A Delsarte–Yudin test of the axes through an eigenspace embedding of the Johnson graph J(7, 3) as a ground state of exp(−2r)/r on ℝP¹³

N = 35 undirected axes in ℝ¹⁴ act as classical particles. Two at an angle θ have the distance r = sin θ. The energy E sums exp(−2r)/r over all 595 pairs, and E₀ is its minimum. The candidate is the axes through the vertices of the Johnson graph J(7, 3), which is distance-regular with intersection array {12, 6, 2; 1, 4, 9}, projected on the eigenspace 0 of its adjacency matrix and normalized.

Bounds are rounded outwards (lower ones down, upper ones up). Unlike other decimals, differences from a bound (also as percentages) use its printed value.

A vertex has 12, 18, 4 others at graph distances 1, 2, 3. The eigenvalue equation for the inner products t_i at distance i reads 12t₁ = 0, 1 + 5t₁ + 6t₂ = 0, 4t₁ + 6t₂ + 2t₃ = 0, so they are 0, −1/6, 1/2. Their squares sum to 5/2 over all vertices, which confirms the dimension 35/(5/2) = 14. For axes these inner products are squared.

Write exp(−2r)/r as f(t), with t = cos²θ. The zonal polynomials of ℝP¹³ are P₁ = (14t − 1)/13, P₂ = (96t² − 32t + 1)/65, P₃ = (528t³ − 360t² + 54t − 1)/221, P₄ = (18304t⁴ − 19712t³ + 6160t² − 560t + 7)/4199, … Decimals are calculated from unrounded values, and then rounded.
t | partners n | f | P₁ | P₂ | P₃ | P₄
0 | 12 | 0.135335 | −1/13 | 1/65 | −1/221 | 7/4199
1/36 | 18 | 0.141149 | −11/234 | 1/351 | 227/214812 | −0.0010036
1/4 | 4 | 0.204291 | 5/26 | −1/65 | −7/884 | 31/8398
So E/N = ½ Σ n f = 2.49093. The candidate's structure factors S_k = 1 + Σ n P_k are S₁ = 0, S₂ = 229/195, S₃ = 655/702, S₄ = 1.0167, so it's a 1-design. Any configuration's S_k are sums of squares, and for h = Σ c_k P_k,
2E/N = 35c₀ − h(1) + Σ n (f − h) + Σ_(k≥1) c_k S_k.
A bound needs h ≤ f and c₁, c₂, … ≥ 0.

Interpolating f at its own 0, 1/36, 1/36, 1/4, 1/4 gives Newton coefficients 0.135335, 0.209284, 0.232481, 0.301252, 0.378549, and h = 0.153981 + 0.297164 P₁ + 0.33745 P₂ + 0.248312 P₃ + 0.0868405 P₄. It proves E₀/N ≥ 2.1327, and misses the candidate by (c₂S₂ + c₃S₃ + c₄S₄)/2 ≈ 0.358.

With S₁ = 0 the 34 partners have the mean t = 3/68, so Jensen's inequality suggests a tangent there. At t = 3/68, f = 0.144739 and f′ = 0.223751, so the tangent is h = 0.15085 + 0.207769 P₁. The slack f − h = (t − 3/68)² f⁽²⁾(ξ)/2 is nonnegative, like every derivative of f. Hence E₀/N ≥ (35c₀ − h(1))/2 ≈ (35 × 0.15085 − 0.35862)/2, and
2.4605 ≤ E₀/N ≤ 2.4910.

These bounds differ by 0.0305, which is 24% of the 0.128 saved over random positions. Of the slack, 9.2% comes from t = 0, 2.0% from t = 1/36 and 88.8% from t = 1/4. The candidate is not a ground state: numerical descent reaches a verified E/N ≤ 2.4616, which is below the candidate's E/N by 0.0293, or 96% of the gap. So 2.4605 ≤ E₀/N ≤ 2.4616.